Temple and Schur bounds for Ni₂Cr₂ as an open chain of 4

Sites 1, 4 are Ni²⁺ (s = 1); sites 2, 3 are Cr³⁺ (s = 3/2). H = Σ J Sᵢ·Sⱼ over 3 bonds (model values, cm⁻¹):
J = 14 on 1–2
J = 12 on 2–3
J = 10 on 3–4
Bound E(S), the lowest energy of total spin S, and find the ground state's spin.

Bounds are rounded outwards (lower ones down, upper ones up), and the terms of Schur's sum are rounded up. Errors and differences come from the printed numbers.

With S(…) summing spins, H is H₀ = 12 S(1,3)·S₂ plus V = 2 S₁·S₂ + 10 S₃·S₄. If S(1,3) and S(1,2,3) have spins a and b, H₀ has Kambe's levels ε = −6 a(a+1) + 6 b(b+1) − 22.5. Piece by piece,
  2 S₁·S₂ ≥ −2×1×(3/2 + 1) = −5
  10 S₃·S₄ ≥ −10×1×(3/2 + 1) = −25
So V ≥ −5 − 25 = −30.

By Weyl, a sector's nth level is at least its nth ε − 30; ρ is this bound for n = 2. Its first Kambe state has ⟨H⟩ = η ≥ E, where each bond of V adds J × projection factors × the dot product of the groups it joins. V's squared elements w to other states follow from 6j symbols, and only nonzero ones are listed. Temple gives E ≥ η − Σw/(ρ − η) if η < ρ. The Schur complement gives E ≥ L if L < ρ and Σ w/(ε − 30 − L) ≤ η − L.

S = 0, 3 multiplets: (a, b) = (5/2, 1) at ε = −63, (3/2, 1) at −33, (1/2, 1) at −15.
  η = −63 + 2×(2/5)×(−21/4) + 10×(21/20)×(−2) = −88.2, and ρ = −63.
  To (3/2, 1) at −33: w = (2 + 10)²×27/50 = 77.76
  Temple: E ≥ −88.2 − 77.76/25.2 ≥ −91.29.
  Schur: L = −90.98 works, as 77.76/27.98 ≤ 2.78 ≤ 2.78.

S = 1, 7 multiplets: (a, b) = (5/2, 1) at ε = −63, (3/2, 0) at −45, (5/2, 2) at −39, (3/2, 1) at −33, …
  η = −63 + 2×(2/5)×(−21/4) + 10×(21/20)×(−1) = −77.7, and ρ = −75.
  To (3/2, 0) at −45: w = 10²×3/5 = 60
  To (5/2, 2) at −39: w = 10²×189/400 = 47.25
  To (3/2, 1) at −33: w = (2×2 + 10)²×27/200 = 26.46
  To (3/2, 2) at −9: w = 10²×3/200 = 1.5
  Temple: E ≥ −77.7 − 135.21/2.7 ≥ −127.78, worse than Weyl's −93.
  Schur: L = −86.67 works, as 60/11.67 + 47.25/17.67 + 26.46/23.67 + 1.5/47.67 ≤ 5.142 + 2.675 + 1.118 + 0.032 = 8.967 ≤ 8.97.

S = 2, 8 multiplets: (a, b) = (5/2, 1) at ε = −63, (5/2, 2) at −39, (3/2, 1) at −33, (1/2, 1) at −15, …
  η = −63 + 2×(2/5)×(−21/4) + 10×(21/20) = −56.7, and ρ = −69.
  To (5/2, 2) at −39: w = 10²×1701/2000 = 85.05
  To (3/2, 1) at −33: w = (2×2 − 10)²×27/200 = 4.86
  To (3/2, 2) at −9: w = 10²×27/1000 = 2.7
  Temple fails, as η ≥ ρ.
  Schur: L = −74.06 works, as 85.05/5.06 + 4.86/11.06 + 2.7/35.06 ≤ 16.809 + 0.44 + 0.078 = 17.327 ≤ 17.36.

Diagonalization certifies −89.900 ≤ E(0) ≤ −89.899. Errors from that upper end, relative to η − E ≈ −88.2 + 89.899 = 1.699, with Schur and Ritz keeping the lowest Kambe states exactly:
  Weyl: ≥ −93 (183%)
  Temple: ≥ −91.29 (82%)
  1 state: ≥ −90.98 (64%), ≤ −88.2 (100%)
  2 states: ≥ −89.979 (4.7%), ≤ −89.819 (4.7%)
Second-order perturbation theory, −88.2 − 77.76/30 ≈ −90.79, is too low by 52% of η − E.

For other spins Weyl gives E(3) ≥ −69 from (5/2, 2), E(4) ≥ −33 from (5/2, 3), E(5) ≥ 15 from (5/2, 4). So S = 0 is lowest, by between −86.67 + 89.899 = 3.229 and −77.7 + 89.9 = 12.2 cm⁻¹.